A renormalized lower bound for a spin-½ chain with XZX, XZ and YY terms

Each site n ∈ ℤ has a spin ½, with Pauli matrices Xₙ, Yₙ, Zₙ, and

H = Σₙ [XₙZₙ₊₁Xₙ₊₂ + XₙZₙ₊₁ − 0.5 YₙYₙ₊₁].

Bound the ground-state energy per site, e, by consistent marginals that a matrix-product tensor compresses.

Bounds are rounded outwards (lower ones down, upper ones up). Gaps come from the printed numbers.

Take the matrix-product state with A(↑) = [[3, −3], [3, 2]] and A(↓) = [[5, 1], [−1, −2]]. On the entries 11, 12, 22 of a symmetric M, its transfer map M → ΣAMAᵀ is [[34, −8, 10], [4, −14, −8], [10, 16, 8]], with leading eigenvalue 37.35. Contracting with the left and right fixed points [[0.739, −0.017], [−0.017, 0.261]] and [[0.739, 0.017], [0.017, 0.261]] (shown rounded) gives ⟨XₙZₙ₊₁Xₙ₊₂⟩ = −0.7661, ⟨XₙZₙ₊₁⟩ = −0.5342 and ⟨YₙYₙ₊₁⟩ = 0.3667, so e ≤ −1.4836. Bond dimension χ = 32 gives e ≤ −1.503495. The best product state found has −1.000000, which puts the correlation energy at about 0.503495. Gaps to −1.503495, in brackets below, are fractions of that.

Minimizing the energy over density matrices of a window whose left and right marginals agree gives e ≥ −1.716 on 3 sites (42%), −1.521 on 4 (3.5%), −1.517 on 5 (2.7%), −1.5063 on 6 (0.56%) and −1.5050 on 7 (0.30%), the last in 2 s.

Beyond six sites, keep only ω = (1⊗W⊗1)ρ(1⊗W⊗1)ᵀ, of side 4χ², where W sends the inner spins to the product of their matrices: ↑↑ → [[0, −15], [15, −5]], ↑↓ → [[18, 9], [13, −1]], ↓↑ → [[18, −13], [−9, −1]], ↓↓ → [[24, 3], [−3, 3]], and so on. If R and L multiply in one more spin's matrix on the right and on the left, the next length's ω′ ⪰ 0 has tr_right ω′ = (1⊗R)ω(1⊗R)ᵀ and tr_left ω′ = (L⊗1)ω(L⊗1)ᵀ. The true state meets all these conditions whatever the tensor, so each entry below is a lower bound on e. A column ends when it stalls, closes the gap or grows costly.

sites | side of ρ | the tensor above | a χ = 3 tensor with energy −1.5008 | a χ = 4 tensor with energy −1.50339
8 | 256 | −1.5050 (0.30%), 0.1 s | −1.5050 (0.30%), 0.4 s | −1.5050 (0.30%), 2 s
12 | 4096 | −1.50430 (0.16%), 0.3 s | −1.50379 (0.059%), 1 s | −1.503536 (0.0081%), 9 s
16 | 65536 | −1.50430 (0.16%), 0.3 s | −1.50378 (0.057%), 2 s | −1.503522 (0.0054%), 18 s
24 | 2²⁴ | not run | not run | −1.503520 (0.0050%), 37 s

Compression leaves a gap of 0.000025 at best in this table, 60 times smaller than the 0.001505 of seven full sites. A random χ = 2 tensor gives −1.5052 (0.34%) on 12 sites. Altogether −1.503520 ≤ e ≤ −1.503495. The lower bound comes from the table's entry for 24 sites and χ = 4, and the upper from the state with χ = 32, by separate certificates that are not printed.

uncertified mean | optimum on 24 sites, χ = 4 | a trial state of large χ
XₙZₙ₊₁Xₙ₊₂ | −0.7556 | −0.7556
XₙZₙ₊₁ | −0.5490 | −0.5490
YₙYₙ₊₁ | 0.3979 | 0.3978